A nuclear rotor with a frozen quasiparticle at spin 61/2: bounds from sums of squares

A rigid core with rotational constants a_k = 6, 1, 3 carries a fixed angular momentum j = (0, 0, 9/2). Its energy is Σ a_k (S_k − j_k)², less the constant 60.75. On the 62 states of S = 61/2, with [S_x, S_y] = iS_z,
H = 6 S_x² + S_y² + 3 S_z² − 27 S_z.
Bound the lowest eigenvalue E.

Bounds are rounded outwards (lower ones down, upper ones up). Gaps and percentages come from the printed numbers, unless stated otherwise.

A coherent state along the unit vector n has ⟨S_x²⟩ = 915 n_x² + 15.25, so ⟨H⟩ = 5490 n_x² + 915 n_y² + 2745 n_z² − 823.5 n_z + 152.5. At n = (0, √0.9516, 0.22), E ≤ 975.0. At the unrounded minimum the curvatures of ⟨H⟩/S are 113.9 and 300.0, so harmonic fluctuations would lower its 974.86 by (√300.0 − √113.9)²/4, to 963.81 (uncertified). With m the projection on the unrounded best n, the states m = 59/2 and 57/2 lie 207 and 407 above m = 61/2, and |⟨61/2|H|57/2⟩| ≈ 66.3. Mixing m ≥ 57/2 gives E ≤ 964.33, m ≥ 53/2 gives E ≤ 963.49 and m ≥ 45/2 gives E ≤ 963.42.

Berezin–Lieb. H is an integral over coherent-state projectors, which resolve the identity, of a function found by S_x → 31.5 n_x and S_x² → 31.5·32 n_x² − 15.75. So E is at least that function's minimum on the sphere. The function is 6048 n_x² + 1008 n_y² + 3024 n_z² − 850.5 n_z − 157.5. Adding −1008 (n² − 1) and completing squares, E ≥ −157.5 + 1008 − 425.25²/2016 ≥ 760.7.

Real squares. Adding −1 times the Casimir S_x² + S_y² + S_z² = 960.75 gives H − 960.75 = 5 S_x² + 2 S_z² − 27 S_z. Completing each square, E ≥ 960.75 − 13.5²/2 ≥ 869.6. Equality would need the sharp values S_x = 0 and S_z = 6.75, against ΔS_x ΔS_y ≥ |⟨S_z⟩|/2 = 3.375. Complex squares A†A, with A linear in the spin, could also use the commutators, but here the best of them give only 869.68.

Diagonalization gives E ≤ 963.4144, which is about 11.4 below the best coherent state's 974.86. Gaps are shares of that 11.4. The harmonic estimate is too high by 3.5%. The best sums of squares of polynomials of degree d in the spin give these bounds, beside the (uncertified) moments of their dual solutions. Each row has its own certificate, which isn't printed.
d | operators | E ≥ | gap | ⟨S_x²⟩ | ⟨S_y²⟩ | ⟨S_z²⟩ | ⟨S_z⟩ | time
1 | 4 | 869.6871 | 822% | 0.01 | 915.24 | 45.50 | 6.75 | 20 ms
2 | 9 | 962.9001 | 4.5% | 9.04 | 879.41 | 72.30 | 6.95 | 70 ms
3 | 16 | 963.4134 | 0.0088% | 9.29 | 879.70 | 71.77 | 6.94 | 0.2 s
exact | – | 963.4143 | – | 9.29 | 879.70 | 71.76 | 6.94 | –

For other spins, with the linear terms multiplied by S/30.5, the energy, that scale and each method's gap are below. The row S = 61/2 uses the figures above, and the others unrounded ones.
S | E ≤ | scale | Berezin–Lieb | real squares | d = 1 | d = 2
15/2 | 81.1 | 3.08 | 1693% | 738% | 737% | 19%
15 | 264.0 | 5.76 | 1758% | 798% | 797% | 9.5%
61/2 | 963.5 | 11.4 | 1778% | 823% | 822% | 4.5%
61 | 3605.4 | 22.6 | 1776% | 830% | 830% | 2.2%